Ground state of 26 particles with the Coulomb repulsion 1/r on an open cylinder

26 identical classical particles lie on the cylinder ρ = 1, 0 ≤ z ≤ 8 (ρ is the distance from the z axis). Each of the 325 pairs adds v = 1/r, with r the straight-line distance. Enclose the lowest energy E₀ over all configurations.

Bounds are rounded outwards (lower ones down, upper ones up). Gaps come from the printed bounds, and shares of the gap are rounded so that they add up.

The tangent in r² at r = 5.95 gives v ≥ 0.2521 − 0.0023737r² (rounded outwards). All points lie in a ball of squared radius 17, so Σ_pairs r² ≤ 11492, and E₀ ≥ 54.6. A regular 26-gon at ρ = 1 has the distances 0.241, 0.479, 0.709, 0.929, 1.136, 1.326, 1.497, 1.646, 1.771, 1.87, 1.942, 1.985, 2. Unrounded, they give v = 4.15, 2.09, 1.41, 1.08, 0.880, 0.754, 0.668, 0.608, 0.565, 0.535, 0.515, 0.504, 0.500, so E₀ ≤ 365.

The best of 600 numerical descents (point group C2), with its particles grouped by place on the meridian, and with distances and energies from the unrounded positions:
particles | ρ | z | azimuths φ (°) | nearest r | Σv within
6 | 1 | 0 | 0 61 121 182 241 301 | 0.98 to 1 | 10.965
3 | 1 | 1.45 to 1.55 | 37 149 253 | 1.51 to 1.57 | 1.763
1 | 1 | 2.458 | 327 | 1.514 | 0
2 | 1 | 2.91 to 3.16 | 92 192 | 1.549 | 0.646
2 | 1 | 3.94 to 4.06 | 23 278 | 1.578 | 0.630
2 | 1 | 4.84 to 5.09 | 109 209 | 1.549 | 0.646
1 | 1 | 5.542 | 334 | 1.514 | 0
3 | 1 | 6.45 to 6.55 | 49 152 264 | 1.51 to 1.57 | 1.763
6 | 1 | 8 | 0 60 120 180 240 301 | 0.98 to 1 | 10.965
Pairs between rows add 84.398. The total, verified and rounded up, gives E₀ ≤ 111.776.

Let K(x, x′) = Σ_m K_m(s, s′) cos m(φ − φ′), s being the place on the meridian. If each K_m is a positive semidefinite form in a few functions of s, then Σ_ij K, with i = j included, is a sum of squares. Subtracting it and sharing the one-body terms among the pairs gives E₀ ≥ 325 min [v − 2K(x, x′) + W(x) + W(x′)] with W = −K(x, x)/25. With functions adapted to the trial configuration above, a semidefinite program picks K at sampled positions, and the minimum is then bounded rigorously on small cells that cover all positions. Its dual, the relaxed optimum, is a pair distribution that no configuration need have. The table gives its (uncertified) particle count and mean z in zones cut midway between the rows above. Gaps are relative to 26a|v′(a)| = 17.2, with a = 1.51 the median nearest distance.
functions for m = 0, 1, … | relaxed optimum | lower bound | gap | seconds
7 4 | 7.87 at ≈0, 0.27 at 1.8, 3.19 at 2.22, 0.14 at 3.06, 3.06 at 4, 0.13 at 4.93, 3.36 at 5.79, 0.12 at 6.35, 7.86 at 8 | 102.70 | 53% | 4.9
9 6 4 | 7.46 at ≈0, 1.61 at 1.81, 1.83 at 2.3, 0.37 at 3.29, 3.52 at 4.01, 0.31 at 4.77, 1.97 at 5.72, 1.48 at 6.21, 7.45 at 8 | 107.06 | 27% | 5.9
11 10 8 6 | 6.48 at ≈0, 2.47 at 1.57, 1.31 at 2.33, 1.89 at 3.12, 1.72 at 4.01, 1.88 at 4.89, 1.3 at 5.68, 2.46 at 6.43, 6.49 at 8 | 110.77 | 5.8% | 8.6
13 12 12 12 10 6 | 6.13 at ≈0, 3.3 at 1.6, 0.24 at 2.28, 2.81 at 3.12, 1.05 at 4, 2.8 at 4.89, 0.24 at 5.72, 3.3 at 6.4, 6.13 at 8 | 111.638 | 0.80% | 24
13 12 12 12 12 9 4 | 6.1 at ≈0, 3.42 at 1.61, 0.17 at 2.49, 2.82 at 3.12, 1 at 4.01, 2.81 at 4.88, 0.19 at 5.56, 3.4 at 6.39, 6.09 at 8 | 111.650 | 0.73% | 27

A harmonic costs nothing on a thin ring where its own sum vanishes. On the trial's first row of 6, the unrounded angles give Σ_ij cos m(φ − φ′) = 0.0008, 0.0008, 0.01, 0.003, 0.02, 35.9 for m = 1 to 6. Of the best kernel's gap of 0.126 (with shares from unrounded values), 20% is the trial's Σ_ij K, led by m = 1 (7%) and m = 2 (6%). Passing from sampled positions to whole cells loses 43%, and the rest is pairs above the minimum.

The number n of particles with 2 < z < 6 is 8 in the trial and 6.99 in the best kernel's relaxed optimum. Once n is fixed, pairs with two, one or no particles there can have separate minima. For n = 8 a new kernel gives 28 × 0.3441565 + 144 × 0.3437908 + 153 × 0.3432337 ≥ 111.657. One more kernel is made for n = 0 to 7 together and one for n = 9 to 26 together (63 s in all), and each n takes the best bound from any kernel, the earlier ones included:
n | E, at least
0 to 7 | 111.650
8 | 111.657
9 | 111.673
10 | 111.694
11 | 111.716
12 | 111.737
13 | 111.757
14 to 26 | 111.777
Bounds above 111.776 rule out all but n = 0 to 13 for a ground state. In all, 111.650 ≤ E₀ ≤ 111.776, a gap of 0.73% against the tangent's 332%.